The Hartree–Fock weight in HSC, from energy moments

HSC lies in the yz plane, with z pointing from S to C and H on the +y side. It has S–H = 1.39 Å, S–C = 1.65 Å and ∠HSC = 104°. Ĥ is the Coulomb Hamiltonian of 9 electrons (14 more are frozen) in 8 orbitals: 7a′² 8a′² 2a″² 9a′² 10a′¹ of Hartree–Fock (ROHF) in cc-pVDZ, and the 3 virtual combinations closest to the STO-3G space. Its rounded integrals define a finite-basis problem, not the continuum one. Energies are in mEh, with totals counted from E(ROHF) = −435.847 Eh. The spin-averaged Fock levels are 7a′ −748 (43% on S), 8a′ −554 (65% on S), 2a″ −447 (84% on S), 9a′ −438 (70% on C), 10a′ −132 (93% on C), 3a″ 179 (84% on C), 11a′ 365 (50% on S) and 12a′ 498 (52% on C). Percentages are uncertified weights of orbitals on atoms and, below, of vectors in excitations i → a of the ROHF determinant (only the largest are listed).

ψ is the lowest of 1204 ²A′ states (in Cs), with energy E₀. Bound w = |⟨Φ|ψ⟩|², for the ROHF determinant Φ, from its Lanczos coefficients a_k (diagonal) and b_k, which encode its energy moments, and a sharp floor under the second level. Bounds are rounded outwards. Widths are taken from the printed bounds; other table entries, intermediate steps and diagnostics use unrounded values.

As exceptions, (V/D)², the share of the variance and the share of the slack come from the printed numbers.

The second ²A′ level (88% 9a′ → 10a′), rounded down, is β = 72. A verified Cholesky factorization of Ĥ − β plus a rank-one term proves that only ψ lies below it (this step needs the whole matrix, and is not timed below). So w is Φ's whole weight below 72. These are the heaviest excitations in ψ, each with the norm V and mean energy D of its part of ĤΦ, and the first-order weight (V/D)² (all uncertified):
excitation | coupling V | energy D | (V/D)² | weight in ψ
2a″ 9a′ → 3a″ 12a′ | 104 | 1016 | 0.010 | 0.0085
2a″ → 3a″ | 11 | 300 | 0.0013 | 0.0071
2a″² → 3a″² | 71 | 987 | 0.0052 | 0.0053
8a′² → 11a′² | 88 | 1272 | 0.0048 | 0.0052
9a′² → 3a″² | 41 | 500 | 0.0067 | 0.0047

Their V² make up 36% of the variance, b₁² = 264.65². With a₁ = 0, Cantelli's inequality gives w ≥ 72²/(72² + 264.65²) ≈ 0.068. Next, a₂ = 1362.94, so the Ritz values are 681.47 ∓ √(681.47² + 264.65²) = −49.58 and 1412.52. As E₀ is below the first, averaging (Ĥ − 1412.52)² in Φ gives w ≤ (264.65² + 1412.52²)/1462.10² ≈ 0.967 (Gauss). For the other side, the pivots of the Lanczos matrix minus β start from d₁ = −72, with d₂ = 1362.94 − 72 + 264.65²/72 = 2263.7. Closing the chain with a* = β + b₂²/d₂ = 72 + 624.22²/2263.7 = 244.1 makes β an eigenvalue, with the levels −141.6, 72 and 1676.7 (Gauss–Radau) and the lowest eigenvector (1, −0.5352, 0.8660). No spectrum with these moments has less weight below β (Chebyshev–Markov–Stieltjes), so w ≥ 1/(1 + 0.5352² + 0.8660²) ≈ 0.491.

Repeating this for 10 steps (17 ms to find a_k and b_k), the lowest levels also enclose E₀ (Lehmann, Ritz). The last column uses the uncertified w = 0.93228:
k | a_k | b_k | d_k | a* | E₀ ≥ | E₀ ≤ | w ≥ | w ≤ | width/(1 − w)
1 | 0 | 265 | −72 | −901 | −972.9 | 0 | 0.068 | 1 | 14
2 | 1363 | 624 | 2264 | 244 | −141.7 | −49.5 | 0.491 | 0.967 | 7.0
3 | 2228 | 1199 | 1984 | 797 | −81.2 | −56.1 | 0.753 | 0.954 | 3.0
4 | 2691 | 1475 | 1895 | 1220 | −68.5 | −58.3 | 0.848 | 0.948 | 1.5
5 | 3010 | 1452 | 1790 | 1250 | −64.2 | −59.5 | 0.889 | 0.942 | 0.78
6 | 2674 | 1087 | 1425 | 901 | −62.3 | −60.2 | 0.911 | 0.938 | 0.40
7 | 2191 | 1069 | 1290 | 958 | −61.46 | −60.60 | 0.921 | 0.935 | 0.21
8 | 2839 | 1372 | 1881 | 1072 | −61.09 | −60.71 | 0.9269 | 0.9333 | 0.095
9 | 2951 | 1320 | 1879 | 999 | −60.92 | −60.76 | 0.9298 | 0.9327 | 0.043
10 | 3038 | 1565 | 2039 | 1274 | −60.845 | −60.778 | 0.9311 | 0.9325 | 0.021

At k = 3, 89% of the slack is in the lower bound, whose spectrum puts 0.21 at 72. The true second level has 5.0×10⁻⁵, and the heaviest excited levels have 0.016 at 226 (28% 10a′ → 11a′), 0.0051 at 439 (88% 9a′² → 3a″²) and 0.0024 at 880 (14% 2a″ 9a′ → 3a″ 12a′), uncertified. Lowering β to 6 or −34 would leave w ≥ 0.458 or 0.086. Knowing E₀ = −60.79 would give Eckart's w ≥ 72/132.79 ≈ 0.542, and Gordon's w ≤ 1/(1 + (60.79/264.65)²) ≈ 0.950, and then [0.871, 0.941] at k = 2, [0.909, 0.937] at k = 3 and [0.921, 0.935] at k = 4.

Varying S–C, with new orbitals each time:
S–C | b₁ | a₂ | b₂ | β | w ≥ (Cantelli) | w at k = 2 | w later | heaviest excitation
1.40 Å | 282 | 1544 | 713 | 40 | 0.019 | [0.315, 0.970] | [0.9344, 0.9368] at k = 10 | 0.69% 2a″² → 3a″²
1.65 Å | 265 | 1363 | 624 | 72 | 0.068 | [0.491, 0.967] | [0.9298, 0.9327] at k = 9 | 0.85% 2a″ 9a′ → 3a″ 12a′
1.90 Å | 255 | 1189 | 549 | 90 | 0.110 | [0.574, 0.960] | [0.9163, 0.9207] at k = 9 | 1.5% 9a′ 2a″ → 3a″ 11a′
2.20 Å | 249 | 1016 | 485 | 67 | 0.067 | [0.504, 0.950] | [0.8879, 0.8923] at k = 10 | 2.2% 2a″ → 3a″
2.60 Å | 245 | 872 | 453 | −8 | none | [0.145, 0.936] | [0.8292, 0.8327] at k = 15 | 5.9% 9a′² → 11a′²

So w falls at each step from 1.40 Å to 2.60 Å.